Slowest relaxation of a stirred mixture of 4 species

N particles react by
A + C ⇌ A + D, k = 2 forward, 2 back
A + C ⇌ 2B, k = 12 forward, 9 back
A + D ⇌ 2B, k = 12 forward, 9 back
B + C ⇌ B + D, k = 1 forward, 1 back
2C ⇌ C + D, k = 3 forward, 3 back
2C ⇌ 2D, k = 1 forward, 1 back
C + D ⇌ 2D, k = 2 forward, 2 back
at rates k·nn′/N, or k·n(n − 1)/N for like reactants. Bound the master equation's least nonzero decay rate Δ, over all compositions, as N → ∞.

All bounds are rounded outwards (lower ones down, upper ones up). The percentage width comes from the printed bounds.

Write dp/dt = −Hp/N. Detailed balance holds at A:B:C:D = 3:2:1:1, so H is similar to a sum of positive terms hᵢⱼ, one for each pair of particles. It conserves n(B) + 2n(C) + 2n(D). Two particles: H = [[14,−2,−18], [−2,14,−18], [−12,−12,36]] on AC,AD,BB; H = [[1,−1], [−1,1]] on BC,BD; H = [[8,−3,−2], [−6,5,−4], [−2,−2,6]] on CC,CD,DD; and H = 0 on any other pair. So a pair term has norm 48.

Upper bounds. The fractions obey a′ = −12ac − 12ad + 18b², b′ = 24ac + 24ad − 36b², c′ = −14ac + 2ad + 9b² − bc + bd − 5c² + cd + 4d², d′ = 2ac − 14ad + 9b² + bc − bd + 5c² − cd − 4d². Near an equilibrium, linear observables are eigenfunctions up to an error of order 1/√N, so each nonzero eigenvalue x of the linearized dynamics is at least Δ. Among the species present, its matrix is minus the Jacobian. For absent species it is instead minus the rate matrix of one such particle in that background, which counts as lost when a reaction leaves two of them. A search for equilibria with low x gave these examples. By composition A:B:C:D,
1:0:0:0 has [[0,0,0,0], [0,0,0,0], [0,0,14,−2], [0,0,−2,14]], x²(x − 12)(x − 16) = 0, so Δ ≤ 12.
0:0:1:1 has [[24,0,0,0], [0,0,0,0], [0,0,9,−9], [0,0,−9,9]]/2, x²(x − 9)(x − 12) = 0, so Δ ≤ 9.
3:8:16:16 has [[384,−288,36,36], [−768,576,−72,−72], [192,−144,194,−158], [192,−144,−158,194]]/43, x²(43x − 352)(43x − 996) = 0, so Δ ≤ 352/43.
3:2:1:1 has [[24,−72,36,36], [−48,144,−72,−72], [12,−36,53,−17], [12,−36,−17,53]]/7, x²(x − 10)(7x − 204) = 0, so Δ ≤ 10.
3:4:4:4 has [[96,−144,36,36], [−192,288,−72,−72], [48,−72,82,−46], [48,−72,−46,82]]/15, x²(15x − 128)(x − 28) = 0, so Δ ≤ 128/15.

Lower bounds. H² sums products of pair terms that coincide (≥ 0), share one particle (T) or are disjoint (R ≥ 0). If T + tR ≥ κH for n particles and some fixed t, averaging over the n-subsets of N particles gives T + tR(n − 3)/(N − 3) ≥ κH(N − 2)/(n − 2). For large N the left side is at most H², so Δ ≥ κ/(n − 2). For n = 3, κ is the least generalized eigenvalue away from the zero mode. On the classes of connected states on which H acts:
AAC,AAD,ABB: H = [[28,−4,−18], [−4,28,−18], [−24,−24,36]], T = [[400,−112,−216], [−112,400,−216], [−288,−288,432]], (κ − 12)(κ − 16) = 0, κ = 12
ABC,ABD,BBB: H = [[15,−3,−54], [−3,15,−54], [−12,−12,108]], T = [[464,400,−3888], [400,464,−3888], [−864,−864,7776]], (9κ − 32)(κ − 72) = 0, κ = 32/9
ACC,ACD,ADD,BBC,BBD: H = [[36,−5,−2,−18,0], [−10,33,−8,−18,−18], [−2,−4,34,0,−18], [−24,−12,0,38,−2], [0,−12,−24,−2,38]], T = [[864,−246,−84,−378,162], [−492,720,−372,−198,−234], [−84,−186,744,144,−360], [−504,−132,192,364,68], [216,−156,−480,68,364]], (κ − 12)(1373κ³ − 65572κ² + 631704κ + 3613320) = 0, κ = −3.959
BCC,BCD,BDD: H = [[10,−4,−2], [−8,7,−6], [−2,−3,8]], T = [[46,−25,4], [−50,44,−38], [4,−19,34]], 19κ² − 181κ + 387 = 0, κ = 3.240
CCC,CCD,CDD,DDD: H = [[24,−6,−2,0], [−18,18,−10,−6], [−6,−10,16,−12], [0,−2,−4,18]], T = [[438,−162,−4,60], [−486,356,−178,−48], [−12,−178,266,−252], [60,−16,−84,240]], 7κ³ − 332κ² + 4945κ − 22528 = 0, κ = 8.735
That proves nothing.
For n = 4, t = 1, κ is the least generalized eigenvalue away from the zero mode. On the worst classes of connected states on which H acts:
ABCC,ABCD,ABDD,BBBC,BBBD: H = [[38,−6,−2,−54,0], [−12,35,−10,−54,−54], [−2,−5,36,0,−54], [−24,−12,0,111,−3], [0,−12,−24,−3,111]], T + R = [[1894,97,−72,−5130,594], [194,1756,326,−4482,−4590], [−72,163,1762,540,−5076], [−2280,−996,240,9084,−12], [264,−1020,−2256,−12,9084]], κ = 11.26
ACCC,ACCD,ACDD,ADDD,BBCC,BBCD,BBDD: H = [[66,−8,−2,0,−18,0,0], [−24,60,−14,−6,−18,−18,0], [−6,−14,58,−18,0,−18,−18], [0,−2,−6,60,0,0,−18], [−36,−12,0,0,48,−5,−2], [0,−24,−24,0,−10,45,−8], [0,0,−12,−36,−2,−4,46]], T + R = [[3702,−854,−120,84,−1044,270,72], [−2562,3212,−1354,−420,−468,−684,540], [−360,−1354,2930,−1776,576,−666,−540], [84,−140,−592,2976,72,216,−936], [−2088,−312,384,144,1400,−202,−132], [1080,−912,−888,864,−404,1184,−236], [144,360,−360,−1872,−132,−118,1232]], κ = 8.569
BCCC,BCCD,BCDD,BDDD: H = [[27,−7,−2,0], [−21,21,−12,−6], [−6,−12,19,−15], [0,−2,−5,21]], T + R = [[624,−240,8,72], [−720,550,−302,−24], [24,−302,436,−426], [72,−8,−142,378]], 472κ³ − 29449κ² + 577354κ − 3459424 = 0, κ = 11.46
So Δ ≥ 4.28.

Lower bounds on Δ as n grows. Knabe's version uses only the n-particle gap ε and the pair term's norm, and the other columns are κ/(n − 2):
n | largest matrix | gap ε of H ≥ | Knabe (ε − 48)/(n − 2) | t = 0 | t = 1 | t = 100 | seconds
3 | 5 | 10.43 | none | fails (≈ −4.0) | fails (≈ −4.0) | fails (≈ −4.0) | 0.03
4 | 7 | 19.65 | none | 2.03 | 4.28 | 5.84 | 0.08
5 | 9 | 28.7 | none | 4.31 | 6.18 | 6.82 | 0.09
7 | 15 | 46.64 | none | 6.16 | 7.19 | 7.65 | 0.1
10 | 26 | 71.03 | 2.87 | 7.00 | 7.62 | 7.97 | 0.2
15 | 51 | 112.1 | 4.93 | 7.44 | 7.85 | 8.06 | 0.4
25 | 126 | 194 | 6.34 | 7.68 | 8.00 | 8.116 | 2

So 8.116 ≤ Δ ≤ 352/43, a width of 0.86% of the upper bound. A worst state (uncertified) at n = 25, t = 100 has mean composition 7:19:37:37%, against 7:19:37:37% for the best equilibrium above.